Casimir bounds for spins 3/2 and 2 on a tetrahedron with a dangling site

Sites 1, 2, 3 have spin s = 3/2; sites 4, 5 have spin s = 2. H = Σ J Sᵢ·Sⱼ over 7 bonds:
J = 3 on 1–4, 2–4, 3–4
J = 2 on 1–2, 1–3, 2–3
J = −1 on 4–5
Bound E₀, the lowest of its 1600 energies, by splitting H into solvable pieces.

Bounds are rounded outwards (lower ones down, upper ones up). Gaps, the slack and its shares come from the printed numbers.

If H is a sum of pieces, E₀ is at least the sum of their lowest eigenvalues. S(A) sums the spins on the sites A, so S(A)² = Σ s(s+1) + 2Σ Sᵢ·Sⱼ. Two such spins of sizes a and b, coupled to c (written a ⊗ b → c), have S(A)·S(B) = [c(c+1) − a(a+1) − b(b+1)]/2. Images are under the 6 symmetries generated by (2 3) and (1 2).

Minimizing each bond, E₀ ≥ −3×2×(3/2)×(3/2 + 1) − 3×3×(3/2)×(2 + 1) − 2×2 = −67. That would need S₁·S(2,3,4) = −2×3.75 − 4.5 = −12, below its minimum −9.

A star is a site with some of its neighbours. A linear program shares the couplings among stars:
  S₁·S(2,3,4) ≥ −(3/2)×(5 + 1) = −9; likewise S₂·S(1,3,4) and S₃·S(1,2,4)
  2 S₄·S(1,2,3) ≥ −2×2×(9/2 + 1) = −22
  −S₄·S₅ ≥ −2×2 = −4
Pairs in several pieces get their full J: 2×1 = 2 on 1–2; 2 + 1 = 3 on 1–4 (and pairs equivalent by symmetry). So E₀ ≥ −3×9 − 22 − 4 = −53. No weights do better: ⟨Sᵢ·Sⱼ⟩ = −8/3 on 1–2, 1–3, 2–3; −11/3 on 1–4, 2–4, 3–4; 4 on 4–5 obeys all such inequalities at this energy. But it makes S(1,2,3,4)² = 17.25 + 2×(−3×8/3 − 3×11/3) = −20.75, below its minimum 0.75.

Adding triangles and tetrahedra:
  S(1,2,3,4)² ≥ (1/2)×(3/2) = 0.75
  S₄·S(1,2,3) ≥ −2×(9/2 + 1) = −11
  −S₄·S₅ ≥ −2×2 = −4
Pairs in several pieces get their full J: 2 + 1 = 3 on 1–4. Subtract the squares' s(s+1) terms, 3×3.75 + 1×6 = 17.25. So E₀ ≥ 0.75 − 11 − 4 − 17.25 = −31.5. Bicliques such as S(1,2)·S(3,4) gain nothing.

S(A)², S(B)² and S(A)·S(B) commute, so mixed pieces are solvable too, bonded or not:
  3 S₄·S(1,2,3) + S(1,2,3)² is least at 2 ⊗ 5/2 → 1/2: 3×(−7) + 8.75 = −12.25
  −S₄·S₅ ≥ −2×2 = −4
Subtract the squares' s(s+1) terms, 3×3.75 = 11.25. So E₀ ≥ −12.25 − 4 − 11.25 = −27.5.

Any state's mean energy bounds E₀ from above. A collinear state with 2, 3 down frustrates 1–4, 2–3 and gives −2×9 − 2×4.5 − 4 + 4.5 + 9 = −17.5. In a coupled state Sᵢ acts as gᵢS(A) (projection theorem), with g = 1 at first. Joining A to B adds the energy K times the product S(A)·S(B), where K = Σ J gᵢgⱼ over the bonds between them:
  Align S(2,3) to 3: g = 1/2, inner bonds 2×2.25 = 4.5.
  S₁ with S(2,3), 3/2 ⊗ 3 → 7/2: product (15.75 − 3.75 − 12)/2 = 0, K = 2×2×(1/2) = 2, energy 0; g scales by (3.75 + 0)/15.75 = 5/21 and 16/21.
  S(1,2,3) with S₄, 7/2 ⊗ 2 → 3/2: product (3.75 − 15.75 − 6)/2 = −9, K = 3×(5/21) + 2×3×(8/21) = 3, energy −27; g scales by (15.75 − 9)/3.75 = 9/5 and −4/5.
  S(1,2,3,4) with S₅, 3/2 ⊗ 2 → 1/2: product (0.75 − 3.75 − 6)/2 = −4.5, K = −1×(−4/5) = 0.8, energy −3.6.
So E₀ ≤ 4.5 − 27 − 3.6 = −26.1, with S = 1/2.

method | certified E₀ | relative gap to −26.429
7 bonds | ≥ −67.000 | 154%
+ 23 stars | ≥ −53.000 | 101%
+ 5 triangles and tetrahedra | ≥ −31.500 | 19%
+ 3 bicliques | ≥ −31.500 | 19%
2 pieces as above | ≥ −27.500 | 4.1%
SDP, ⟨O†O⟩ ≥ 0 for O linear in the spins (4 moments, <0.1 s) | ≥ −30.751 | 16%
SDP, O quadratic (20 moments, <0.1 s) | ≥ −26.675 | 0.93%
collinear | ≤ −17.500 | 34%
coupled | ≤ −26.100 | 1.2%
diagonalization (blocks ≤ 46, <0.1 s) | −26.430 to −26.429 | 0

Uncertified ⟨Sᵢ·Sⱼ⟩, averaged over images, in one of the degenerate ground states (coupled state in brackets): −0.42 (0.75) on 1–2, −2.28 (−3.00) on 1–4, 3.45 (3.60) on 4–5. The last split's slack, −26.429 + 27.5 = 1.071, divides among its pieces by how far their means in that state (from unrounded correlations) exceed their minima:
piece | mean | minimum | share with images
−S₄·S₅ | −3.447 | −4 | 52%
3 S₄·S(1,2,3) + S(1,2,3)² | −11.733 | −12.25 | 48%

Diagonalization finds S = 3/2 for the ground state, not the coupled state's 1/2. It puts other total spins, led by 1/2, above −26.233, so at least 0.196 higher.